The mixture A₅B₂C in a one-dimensional trap, with Gaussian forces

Five bosons A of mass 1, two bosons B of mass 6 and one particle C of mass 1 move in ℝ, each with p²/2m + ½mx² (ħ = ω = 1). A pair at distance r has V = 0 for AA, V = exp(−r²/4) for AB, V = 2 exp(−r²/4) for AC, V = −0.5 exp(−r²/4) for BB and V = exp(−r²/4) for BC. E is the ground-state energy.

Bounds, including those on the pairs' levels, are rounded outwards (lower ones down, upper ones up). The gap and percentages come from the printed numbers.

The total mass is 5 + 12 + 1 = 18. Post's identity makes H − 1/2 a sum of pair terms ½wp² + ½kr² + V, with k = mm′/18 and w = (m + m′)²/(18mm′). Bazley's projection certifies their levels.
pair | number | k | w | √(wk) | first order | level ≥
AA | 10 | 1/18 | 2/9 | 0.1111 | 0.0556 + 0 | 0.0555
AB | 10 | 1/3 | 49/108 | 0.38889 | 0.1944 + 0.8799 | 1.0328
AC | 5 | 1/18 | 2/9 | 0.1111 | 0.0556 + 1.6330 | 0.5616
BB | 1 | 2 | 2/9 | 0.66667 | 0.3333 − 0.4804 | −0.1476
BC | 2 | 1/3 | 49/108 | 0.38889 | 0.1944 + 0.8799 | 1.0328
So E ≥ 0.5 + 10 × 0.0555 + 10 × 1.0328 + 5 × 0.5616 − 0.1476 + 2 × 1.0328 = 16.1090.

The internal kinetic energy of A₅ and B₂ can be reshared, since any normalized mix of pᵢ − P/N, pⱼ − P′/N′ and two species' relative momentum is conjugate to r, with P and P′ their total momenta. A share s from N bosons of total mass M gives like pairs w = 4s/M, and n unlike pairs √w = Σ√(s(N − 1)²/Mn) + √((M + M′)²/18MM′n). A gives 0.428 (was 5/18) to AA, 0.169 (was 2/3) to AB and 0.403 (was 1/18) to AC; B gives 0.057 (was 5/18) to AB, 0.926 (was 2/3) to BB and 0.017 (was 1/18) to BC (0.67 s to optimize).
pair | w, rounded down | √(wk) | first order | level ≥
AA | 0.428 × 4/5 ≥ 0.34240 | 0.1379 | 0.0690 + 0 | 0.0689
AB | [√(0.169 × 8/25) + √(0.057 × 1/120) + √(289/10800)]² ≥ 0.17466 | 0.24129 | 0.1206 + 0.9202 | 0.9993
AC | [√(0.403 × 16/25) + √(2/25)]² ≥ 0.62520 | 0.1864 | 0.0932 + 1.4750 | 0.6450
BB | 0.926 × 1/3 ≥ 0.30866 | 0.785697 | 0.3928 − 0.4771 | −0.0849
BC | [√(0.017 × 1/24) + √(169/432)]² ≥ 0.42520 | 0.37647 | 0.1882 + 0.8831 | 1.0298
Now E ≥ 0.5 + 10 × 0.0689 + 10 × 0.9993 + 5 × 0.6450 − 0.0849 + 2 × 1.0298 = 16.3817.

From above take exp(−½Σar²), with a = 0.0781 for AA, 0.168 for AB, −0.0772 for AC, 2.2 for BB and 0.328 for BC. A pair has ⟨r²⟩ = (1/2)R and ⟨exp(−r²/4)⟩ = (1 + R/4)^(−1/2), where R is its resistance in a network of conductances a. Modes within A have stiffness 5 × 0.0781 + 2 × 0.168 − 1 × 0.0772 = 0.6493 and within B have stiffness 5 × 0.168 + 2 × 2.2 + 1 × 0.328 = 5.568. Energies are rounded up.
pair | R | (1/4)a(1/m + 1/m′) | (1/4)kR | ⟨V⟩ | all such pairs
AA | 2/0.6493 ≈ 3.080 | 0.0391 | 0.0428 | 0 | 0.8190
AB | (4/5)/0.6493 + (1/2)/5.568 + 1/0.7422 ≈ 2.669 | 0.0490 | 0.2225 | 0.7745 | 10.4600
AC | (4/5)/0.6493 + 1/0.085781 ≈ 12.8897 | −0.0386 | 0.1791 | 0.9734 | 5.5695
BB | 2/5.568 ≈ 0.3592 | 0.1834 | 0.1796 | −0.4789 | −0.1159
BC | (1/2)/5.568 + 1/0.154856 ≈ 6.5474 | 0.0957 | 0.5457 | 0.6159 | 2.5146
With the centre of mass, E ≤ 19.7472.

So 16.3817 ≤ E ≤ 19.7472. The gap 3.3655 is 24% of the trial state's Σ|⟨V⟩| = 14.3, and resharing closed 7% of Post's. Gaussians of the unrounded widths overshoot the reshared levels by totals of 0.0169 for AA, 0.1406 for AB, 2.5981 for AC, 0.0004 for BB and 0.2961 for BC, leaving 0.3134 for the trial state's extra kinetic energy and rounding. Repulsion wins, as E is above the free 4.

Changing only AB gives:
V for AB | A's share to AB | Post | reshared | upper
−exp(−r²/4) | 0.719 | −1.265 | −1.192 | 2.665
0.5 exp(−r²/4) | 0.384 | 12.045 | 12.184 | 15.735
2 exp(−r²/4) | 0.552 | 22.300 | 22.380 | 26.917